Ten quantum particles joined as a tree with seven leaves: bounds from springs

Ten distinguishable particles of mass 1, except that number 2 has mass 4, move in the two-dimensional continuum at zero total momentum. They are bonded along 1–2, 1–3, 1–4, 1–5, 2–6, 2–8, 2–9, 2–10, 6–7, and H = Σpᵢ²/2mᵢ + Σ_bonds v(r), with ħ = 1. Bound the ground-state energy E for v = ln r and v = r⁴.

Bounds are rounded outwards (lower ones down, upper ones up), and the constants in their formulas in the safe direction. Percentages come from the printed numbers.

If the kinetic energy is at least Σap², with each p conjugate to its bond, then E is at least the sum of the lowest levels e(a) of ap² + v. The naive split divides each particle's 1/2m equally among its bonds. Any springs kr²/2 on the bonds give a split that wastes nothing: if their ground state has ⟨r²⟩ = D on a bond, then a = kD²/2 and p = Σₗ⟨rₗ·r⟩pₗ/⟨r²⟩ (optimized Hall–Post). In the tables D, a and e are rounded down in turn, and sums count each bond of a row. For k = 1 the normal modes' z = ω² solve (z − 1)⁴(4z⁵ − 41z⁴ + 140z³ − 189z² + 90z − 13) = 0, and are 0.266, 0.485, 1, 1, 1, 1, 1.87, 2.77, 4.85, so Σω = ΣD ≈ 10.45.
bonds | naive a | D | a
1–2 | 1/8 + 1/40 = 3/20 | 0.89819 | 0.40337
1–3, 1–4, 1–5 | 1/8 + 1/2 = 5/8 | 1.30000 | 0.84500
2–6 | 1/40 + 1/4 = 11/40 | 1.00857 | 0.50860
2–8, 2–9, 2–10 | 1/40 + 1/2 = 21/40 | 1.09818 | 0.60299
6–7 | 1/4 + 1/2 = 3/4 | 1.34740 | 0.90774

For v = ln r, scaling gives e(a) ≥ 0.526508 + (ln a)/2. The best springs obey k ∝ 1/D, solved by iteration (0.1 s) and rounded.
bond | naive e | e at k = 1 | tuned k | D | a | e
1–2 | −0.4221 | 0.0725 | 1 | 0.9443 | 0.4458 | 0.1225
1–3 (×3) | 0.2915 | 0.4422 | 0.54 | 1.7461 | 0.8231 | 0.4291
2–6 | −0.1190 | 0.1884 | 0.84 | 1.1213 | 0.5280 | 0.2071
2–8 (×3) | 0.2043 | 0.2735 | 0.74 | 1.2753 | 0.6017 | 0.2725
6–7 | 0.3826 | 0.4781 | 0.51 | 1.8561 | 0.8785 | 0.4617
Summing over bonds gives E ≥ 1.3289 (naive), 2.8861 (k = 1) and 2.8961 (tuned k). Parabolas α + 1.12 kr²/2 that touch v lie above it, so envelope theory gives Σα + Σω ≤ −3.2101 + 8.4932 × √1.12, and E ≤ 5.7783. A Gaussian with variances sD has ⟨H⟩ ≤ 2.1233/s + 4.5 ln s + 2.0607, so E ≤ 3.1808 at s = 0.472. Write it as exp(−ρ²/4s). Any function of this hyperradius ρ sees at most −0.47185∇² + 9 ln ρ − 10.691 in 18 dimensions, the operator that reproduces those terms, so E ≤ 3.1397. On a tree, a product of two-body ground states has no cross terms, so E ≤ 5 e(5/8) + 4 e(1) ≤ 3.5636, as e(1) ≤ 0.526509.
Thus 2.8961 ≤ E ≤ 3.1397. Relative to ⟨T⟩ = 4.5, the three splits fall short by 40%, 5.6% and 5.4%, and the envelope misses by 59%. Tuning the springs closes 4% of the gap left at k = 1.

For v = r⁴, scaling gives e(a) ≥ 2.34482 a^(2/3). The best springs obey k ∝ D, solved by iteration (0.1 s) and rounded.
bond | naive e | e at k = 1 | tuned k | D | a | e
1–2 | 0.661 | 1.2801 | 0.75 | 1.01365 | 0.38530 | 1.2415
1–3 (×3) | 1.714 | 2.0957 | 0.98 | 1.31908 | 0.85258 | 2.1083
2–6 | 0.991 | 1.4940 | 0.82 | 1.10497 | 0.50059 | 1.4783
2–8 (×3) | 1.525 | 1.6735 | 0.87 | 1.17793 | 0.60357 | 1.6746
6–7 | 1.935 | 2.1982 | 1 | 1.35504 | 0.91806 | 2.2149
Summing over bonds gives E ≥ 13.304 (naive), 16.2799 (k = 1) and 16.2834 (tuned k). Parabolas α + 3.08 kr²/2 that touch v lie below it, so envelope theory gives Σα + Σω ≥ −4.380 + 9.973 × √3.08, and E ≥ 13.122. A Gaussian with variances sD has ⟨H⟩ ≤ 2.4935/s + 107.74 s², so E ≤ 16.537 at s = 0.226. Functions of its hyperradius see at most −0.55412∇² + 0.29928 ρ⁴ in 18 dimensions, so E ≤ 16.482. On a tree, a product of two-body ground states has no cross terms, so E ≤ 5 e(5/8) + 4 e(1) ≤ 17.950, as e(1) ≤ 2.34483.
Thus 16.2834 ≤ E ≤ 16.482. Relative to the best upper bound, the three splits fall short by 19%, 1.2% and 1.2%, and the envelope misses by 20%. Tuning the springs closes 2% of the gap left at k = 1.